Weighted cluster bounds for the Hubbard model on the decorated honeycomb lattice at n = 1

Spin-½ electrons move on an infinite two-dimensional lattice with sites A, B, C, D and E in each cell. Each cell's bonds, with the far end's cell offset in brackets, are A–C, B–C, B–D, B–E, D–A(1,0), E–A(0,1). Coordination numbers are 3 for A and B, and 2 for C, D and E.

  H = −Σ_bonds t T_ij + Σ_sites (U/2) q_i²,

with T_ij = Σ_σ (c†_iσ c_jσ + h.c.) and q_i = n_i − 1. Here t = 1 and U = 4. There is n = 1 electron per site, and e is the ground-state energy per site. How well do clusters of 2 to 8 sites, and stars, bound e from below?

Bounds are rounded outwards (lower ones down, upper ones up), and levels are rounded down unless marked “about”; a tiny safety margin can shift even round values. Unless stated otherwise, gaps and percentages come from the printed numbers.

Single bonds. Sharing each site's terms equally among its bonds writes H as a sum of two-site operators h.
  6 per cell (1 = A, 2 = C): h = −T_12 + (2/3) q_1² + q_2². Its covalent and even ionic singlets form [[0, −2], [−2, 5/3]]. With N = 0 to 4 electrons the lowest levels are 5/3, 5/6 − (1/6)√37 ≥ −0.1805, −4/3, 5/6 − (1/6)√37 ≥ −0.1805 and 5/3.
The minima add, so e ≥ 6 × (−1.3334)/5 ≥ −1.6001.

Stars. Give each site its own terms and half of each of its bonds. Its neighbours then enter through a single orbital 2, with hopping ½√(Σt²).
  A and B: Σt² = 3 × 1², so h = −√0.75 T_12 + 2 q_1², with lowest levels 2, 1 − 0.5√7 ≥ −0.3229, −1, 1 − 0.5√7 ≥ −0.3229 and 2 for N = 0 to 4.
  C, D and E: Σt² = 2 × 1², so h = −√0.5 T_12 + 2 q_1², with lowest levels 2, 1 − 0.5√6 ≥ −0.2248, 1 − √3 ≥ −0.7321, 1 − 0.5√6 ≥ −0.2248 and 2 for N = 0 to 4.
So e ≥ [2 × (−1.0000) + 3 × (−0.7321)]/5 ≥ −0.8393.

Upper bounds come from trial states. Uncorrelated sites, filled at random so as to minimize just the on-site terms, have energy 0. A Hartree–Fock state (local spins up to 0.39, a net spin of 0.10 per site) gives e ≤ −0.5466. Separate strips holding 17/18 of the bonds, in matrix-product states of bond dimension 120, give e ≤ −0.5971. A gap is the distance from a lower bound to −0.5971, relative to the energy 0.5971 gained over the uncorrelated sites.

Anderson's clusters. Averaging a ground state over the lattice's symmetries keeps its energy and gives equivalent terms equal means. The equivalent sites are A ~ B and C ~ D ~ E. So if a cluster operator h has the same total coefficient, for each type of term, as one cell of H, then 5e = ⟨h⟩, which is at least the lowest level λ of h over all sectors of particle number and Sᶻ. Particle–hole symmetry makes a chemical potential unnecessary. A cluster's means refer to the lowest state of h, or to a mixture if there are several. The table gives the lower bound on e when each total is shared equally, and when the shares are optimized. Sites are named by position, so B10 is site B of cell (1,0).
row | sites | shape | bonds | largest sector | equal weights | optimized | gap | seconds
(a) | B00 C00 D00 | path | 2 | 9 | −1.0269 | −1.0269 | 72% | <0.1
(b) | A00 B00 C00 | path | 2 | 9 | −0.9883 | −0.9883 | 66% | <0.1
(c) | B00 C00 D00 E00 | star | 3 | 36 | −0.8001 | −0.8001 | 34% | <0.1
(d) | A00 B00 C00 D00 E00 | tree | 4 | 100 | −0.8976 | −0.7421 | 24% | 0.1
(e) | A00 B00 C00 D00 E00 A01 | tree | 5 | 400 | −0.9228 | −0.7197 | 21% | 0.3
(f) | B01 C01 D01 E01 E10 A11 C11 | tree | 6 | 1225 | −0.7564 | −0.7013 | 17% | 0.6
(g) | A00 B00 C00 D00 E00 A01 A10 | tree | 6 | 1225 | −0.8688 | −0.7014 | 17% | 0.7
(h) | B00 C00 D00 E00 A01 C01 A10 C10 | tree | 7 | 4900 | −0.8325 | −0.7128 | 19% | 8
(i) | A01 B01 C01 D01 E01 E10 A11 C11 | tree | 7 | 4900 | −0.8143 | −0.6897 | 16% | 7
With equal weights (d), (e), (g), (h) and (i) each lose to some smaller cluster. Optimized, (d) with 5 sites beats every equal-weight row.

Number the sites as listed, from 1. Row (d) has bonds 13 23 24 25. Its optimized weights round to
  h = −0.62 T_13 − 2.24 T_23 − 3.14(T_24 + T_25)/2 − 0.26 q_1² + 4.26 q_2² + 4.17 q_3² + 1.83(q_4² + q_5²)/2.
With 0, 1, 2, … electrons the lowest levels are about 10.00, 3.07, −1.66, −3.02, −3.705, −3.711, −3.705, −3.02, −1.66, 3.07, 10.00. The proved minimum gives e ≥ −3.7114/5 ≥ −0.7423. A separate certificate, not shown, has less rounded coefficients, and its own minimum over all particle numbers gives −0.7421.

Row (e) has bonds 13 23 24 25 56. Its optimized weights round to
  h = −0.78(T_13 + T_56)/2 − 3.75(T_23 + T_25)/2 − 1.47 T_24 − 0.26(q_1² + q_6²)/2 + 4.26 q_2² + 5.13(q_3² + q_5²)/2 + 0.87 q_4².
The levels are about 10.00, 3.54, −0.78, −2.69, −3.54, −3.599, −3.598, −3.599, −3.54, −2.69, −0.78, 3.54, 10.00. The proved minimum gives e ≥ −3.5992/5 ≥ −0.7199. A separate certificate with less rounded coefficients gives −0.7197.

Row (f) has bonds 12 13 14 36 56 67. In its certificate, h is the sum over rows of the coefficient times the average of the operators.
operators | equal share | mean at equal shares (uncertified) | optimized coefficient, rounded
T_ij, total −6:
  T_12, T_14, T_56, T_67 | 2/3 | 1.04 | −2.69
  T_13, T_36 | 1/3 | 0.89 | −3.31
q_i² on C, D and E, total 6:
  q_2², q_4², q_5², q_7² | 4/5 | 0.15 | 0.66
  q_3² | 1/5 | 0.22 | 5.34
The terms that leave no choice add 4(q_1² + q_6²)/2.
The levels are about 10.00, 3.42, −0.20, −2.09, −3.04, −3.27, −3.39, −3.506, −3.39, −3.27, −3.04, −2.09, −0.20, 3.42, 10.00. The proved minimum gives e ≥ −3.5061/5 ≥ −0.7013. Equal weights let ⟨T_12⟩ exceed ⟨T_13⟩ by 0.15, and the optimum brings both to about 0.96.

Reweighting (f) gains 0.0551, or 35% of its gap at equal weights. By the unrounded bounds of separate runs, reweighting only q_i² gives 11% of that gain and only T_ij gives 6%.

The gap 0.1042 of (f) splits among the terms of H by the difference of their uncertified means:
term | coefficient per site | mean in the bound | in the best trial state | part of the gap
T_ij | −1.2 | 0.9580 | 0.8310 | 0.152
q_i² on A and B | 0.8 | 0.2865 | 0.2373 | −0.039
q_i² on C, D and E | 1.2 | 0.1827 | 0.1751 | −0.009

Result: −0.6897 ≤ e ≤ −0.5971, a gap of 16%. The lower bound comes from row (i), by a separate certificate that is not shown. The best mean-field energy found, −0.5466, is too high by 0.0505 to 0.1431.